Temple's bound for H₅⁴⁺ as a piece of the face-centred cubic lattice

Nuclei 1–5, each of charge 1, are fixed at (0,1,1), (1,0,1), (1,1,0), (2,2,0) and (3,2,1), in units of 2.5/√2. An electron in ℝ³, at distances r₁, …, r₅ from them, has H = −½Δ − 1/r₁ − … − 1/r₅ in atomic units. We enclose its ground energy E from a trial function's mean ⟨H⟩ and variance σ².

Bounds are rounded outwards (lower ones down, upper ones up), and gaps come from the printed numbers. Each basis's ⟨H⟩ and Eckart's numerator are rounded up, and ρ and Eckart's denominator down.

The point group is C₁, and no two sites are equivalent. The distances, which the sums use unrounded, are
site | to 1 | to 2 | to 3 | to 4 | to 5 | others' charge/distance, summed | ⟨H⟩ in its 1s orbital
1 | 0 | 2.5 | 2.5 | 4.33 | 5.59 | 1.21 | −1.69
2 | 2.5 | 0 | 2.5 | 4.33 | 5 | 1.23 | −1.71
3 | 2.5 | 2.5 | 0 | 2.5 | 4.33 | 1.43 | −1.90
4 | 4.33 | 4.33 | 2.5 | 0 | 2.5 | 1.26 | −1.74
5 | 5.59 | 5 | 4.33 | 2.5 | 0 | 1.01 | −1.50

If ρ is at most the next level, then ⟨(H−E)(H−ρ)⟩ ≥ 0, so E ≥ ⟨H⟩ − σ²/(ρ − ⟨H⟩) once ⟨H⟩ < ρ. Birman–Schwinger with N Sturmian shells on each of the 5 sites and a bounded tail certifies these floors under the first three levels:
N | lowest | second | third | time
2 | −2.81 | −2.77 | −2.72 | 80 ms
4 | −2.13 | −1.92 | −1.78 | 0.1 s
6 | −2.06 | −1.81 | −1.62 | 0.6 s
8 | −2.05 | −1.79 | −1.59 | 3.6 s
9 | −2.041 | −1.779 | −1.580 | 7.6 s
So take ρ = −1.78.

As a first trial function u, add up
4e^(−r₁²);
5e^(−r₂²);
2e^(−0.12r₃²) + 10e^(−r₃²);
4e^(−r₄²);
e^(−r₅²).
With T = −½Δ and V = T − H, normalized u has ⟨T⟩ = 0.640, ⟨V⟩ = 2.552, ‖Tu‖² = 1.374, 2⟨Tu,Vu⟩ = 4.675 and ⟨V²⟩ = 7.636. So ⟨H⟩ is in [−1.912, −1.911] and σ² = ‖Hu‖² − ⟨H⟩² ≈ 1.374 − 4.675 + 7.636 − 3.655, from unrounded integrals, is at most 0.680, which gives E ≥ −1.912 − 0.680/0.131 ≥ −7.11.

Now give each site Gaussians with exponents 0.025×2.5ʲ, j = 0–31 for s, 1–10 for p, 1–6 for d and 2–4 for f; the interval integrals take 24 s. Temple uses the Ritz vector, and Lehmann's bound is Temple's maximized over the basis, which grows in j or in angular momentum, whichever gives the smaller σ². The split is the percentage of σ² within 0.12 of a site, from 0.12 to 1.2, and beyond 1.2 (uncertified).
basis | size | ⟨H⟩ | σ² ≤ | split | Temple | Lehmann | its gap/(−E)
s, j≤3 | 20 | −1.953 | 0.378 | 36/51/13 | −4.14 | −4.00 | 101%
s, j≤6 | 35 | −2.000 | 0.256 | 74/18/8 | −3.17 | −3.02 | 50%
s, j≤10 | 55 | −2.002 | 0.0851 | 51/23/26 | −2.39 | −2.36 | 18%
sp, j≤10 | 205 | −2.032 | 0.0428 | 92/4/4 | −2.21 | −2.20 | 8.3%
sp, j≤15 | 230 | −2.0330 | 0.00735 | 58/19/23 | −2.063 | −2.061 | 1.4%
sp, j≤20 | 255 | −2.0330 | 0.00359 | 13/39/48 | −2.048 | −2.046 | 0.64%
spd, j≤20 | 405 | −2.03410 | 0.000706 | 62/22/16 | −2.0369 | −2.0366 | 0.12%
spd, j≤25 | 430 | −2.034101 | 0.000343 | 22/46/32 | −2.03546 | −2.03508 | 0.048%
spdf, j≤25 | 535 | −2.034133 | 7.49×10⁻⁵ | 65/19/16 | −2.03443 | −2.03438 | 0.012%
spdf, j≤31 | 565 | −2.0341336 | 3.46×10⁻⁵ | 23/42/35 | −2.034270 | −2.034221 | 0.0043%
In the last row Temple's bound is 3.46×10⁻⁵/0.254 ≈ 0.00014 under ⟨H⟩, and beats the Sturmian floor −2.041.

Raising the top exponent from 238 to 23283 divides σ² by 5.8 and lifts Temple's bound by 0.15, while the unrounded ⟨H⟩ moves by 6×10⁻⁶. A missing cusp costs variance in proportion to (charge × ψ)² at the site. The best ψ has |ψ| = 0.23 at {1}, |ψ| = 0.24 at {2}, |ψ| = 0.46 at {3}, |ψ| = 0.19 at {4} and |ψ| = 0.044 at {5}, which, counting every site, predicts shares of 15%, 16%, 59%, 10% and <1% (rounded to total 100%); within 0.12 of the sites, the row sp, j≤10 has 14%, 16%, 59%, 10% and 1%.

Leaving out some of the 565 functions moves the two unrounded bounds as follows:
left out | ⟨H⟩ rises by | Lehmann falls by
j>10 | 6.2×10⁻⁶ | 0.15
exponents up to 0.0625 | 5.0×10⁻⁷ | 4.9×10⁻⁶
p | 0.0025 | 0.031
d | 0.00060 | 0.0062
f | 3.2×10⁻⁵ | 0.00070
those on {1} | 0.0074 | 0.010
those on {2} | 0.0083 | 0.011
those on {3} | 0.032 | 0.29
those on {4} | 0.0051 | 0.0033
those on {5} | 0.00034 | 0.00054

The second level's floor from N = 2, −2.77, is under E itself and can't serve as ρ. With ρ = −1.92 from N = 4, Temple's last gap would be 0.00030 in place of 0.00014. Lehmann's method with two levels under ρ = −1.58 gives E ≥ −2.034182. Its floor for the second level, with the second Ritz value, puts that level in [−1.76855, −1.76844], which is [0.26558, 0.26575] above E. By Eckart's inequality, at most (⟨H⟩ − E)/(ρ − E) ≤ 4.9×10⁻⁵/0.254 ≤ 0.00020 of the last Ritz vector's squared norm lies outside the true state. Altogether −2.034182 ≤ E ≤ −2.0341336.